Free energy of the lattice gas with at most three particles to a bond on the square lattice with two types of bond

The infinite square lattice has a site at each integer (x,y). Sites that differ by (1,0) share a bond of type 1, and those that differ by (0,1) share a bond of type 2. Each site holds n = 0 to 3 particles, and cᵢⱼ is 1 if nᵢ + nⱼ > 3 and otherwise 0. The Boltzmann weight has a factor (1 − cᵢⱼ) for each bond of type 1, (5/2)^cᵢⱼ for each bond of type 2 and (1/2)^nᵢ for each site. Bound κ = lim Z^(1/N), where Z sums these weights on a rectangle of N sites with free boundaries. The free energy per site is −kT ln κ.

Bounds are rounded outwards (lower ones down, upper ones up), and the gaps between them come from the printed numbers.

Let λₙ and μₙ be the growth factors of Z per row on an open strip and on a cylinder, with rows of n sites along y. Building Z column by column instead uses a matrix S that is symmetric, because the weights are mirror symmetric. Rayleigh's principle for S, with half of a strip as trial vector, gives κ^(n−m) ≥ λₙ/λₘ for odd m < n, and tr Sⁿ gives κⁿ ≤ μₙ for even n (Calkin–Wilf).

Each growth factor is the top eigenvalue of a transfer matrix T. Rows equivalent under spatial symmetry form one class. Entry (i, j) sums the weights of all rows of class j that can follow one of class i. Rows that are forbidden, or that nothing can follow, are left out.

Strip of 1, on 0, 1, 2, 3: 8T = [8 4 2 1; 8 4 2 0; 8 4 0 0; 8 0 0 0] maps (51, 49, 43, 29) to (719, 690, 604, 408), so 604/43 ≤ 8λ₁ ≤ 719/51. Numerically, λ₁ ≈ 1.7609.
Strip of 2, on 00, 01, 02, 03, 11, 12, 13, 22, 23, 33: 128T = [128 128 64 32 32 32 40 20 20 5; 128 128 64 16 32 32 20 20 10 0; 128 128 32 16 32 16 20 0 0 0; 128 64 32 16 0 0 0 0 0 0; 128 128 64 0 32 32 0 20 0 0; 128 128 32 0 32 16 0 0 0 0; 128 64 32 0 0 0 0 0 0 0; 128 128 0 0 32 0 0 0 0 0; 128 64 0 0 0 0 0 0 0 0; 128 0 0 0 0 0 0 0 0 0] maps (49, 46, 39, 26, 43, 37, 25, 33, 22, 15) to (20223, 19012, 16292, 10880, 17876, 15376, 10464, 13536, 9216, 6272), so 13536/33 ≤ 128λ₂ ≤ 9216/22. Numerically, λ₂ ≈ 3.2356.
Cylinder of 2, joined both ways round, on 00, 01, 02, 03, 11, 12, 13, 22, 23, 33: 256T = [256 256 128 64 64 64 200 100 100 25; 256 256 128 32 64 64 100 100 50 0; 256 256 64 32 64 32 100 0 0 0; 256 128 64 32 0 0 0 0 0 0; 256 256 128 0 64 64 0 100 0 0; 256 256 64 0 64 32 0 0 0 0; 256 128 64 0 0 0 0 0 0 0; 256 256 0 0 64 0 0 0 0 0; 256 128 0 0 0 0 0 0 0 0; 256 0 0 0 0 0 0 0 0 0] maps (46, 41, 34, 22, 37, 31, 21, 27, 19, 13) to (41509, 37430, 30612, 19904, 33676, 27808, 19200, 24640, 17024, 11776), so 17024/19 ≤ 256μ₂ ≤ 19200/21. Numerically, μ₂ ≈ 3.5413.

Each eigenvalue lies between a Rayleigh quotient and the largest ratio (Tv)ᵢ/vᵢ of a positive vector (Collatz–Wielandt), and what follows uses those enclosures unrounded, or the exact values. The table takes the best m, and gives the least gap so far in ln κ over the estimated entropy, Δ ≈ 0.988 per site. The time at n = 5 includes finding μ₅.
n | m | κ ≥ | κ ≤ | gap/Δ | time
2 | 1 | 1.8374 | 1.8819 | 2.4% | <0.01 s
3 | 1 | 1.8440 | – | 2.1% | <0.01 s
4 | 3 | 1.85094 | 1.85137 | 0.024% | <0.01 s
5 | 3 | 1.85100 | – | 0.020% | 0.02 s
6 | 5 | 1.8510615 | 1.8510685 | 0.00038% | 0.07 s
7 | 5 | 1.8510621 | – | 0.00035% | 0.08 s
8 | 7 | 1.85106269 | 1.85106286 | 9.3×10⁻⁶% | 2 s
9 | 7 | 1.85106270 | – | 8.7×10⁻⁶% | 2 s

Strips and cylinders with rows along x give 1.85019 ≤ κ ≤ 1.85117 up to n = 6.

Altogether 1.85106270 ≤ κ ≤ 1.85106286, so 0.615759906 ≤ ln κ ≤ 0.615759994. With all weights raised to the powers 1 ∓ 0.001, μ₈ gives κ ≤ 1.85175276 and κ ≤ 1.85037349. As ln κ is convex in that power, chords to κ ≥ 1.85106270 bound its slope, the mean log weight per site: −0.37273 ≤ ⟨ln w⟩ ≤ −0.37240. So the entropy has 0.98815 ≤ ln κ − ⟨ln w⟩ ≤ 0.98849.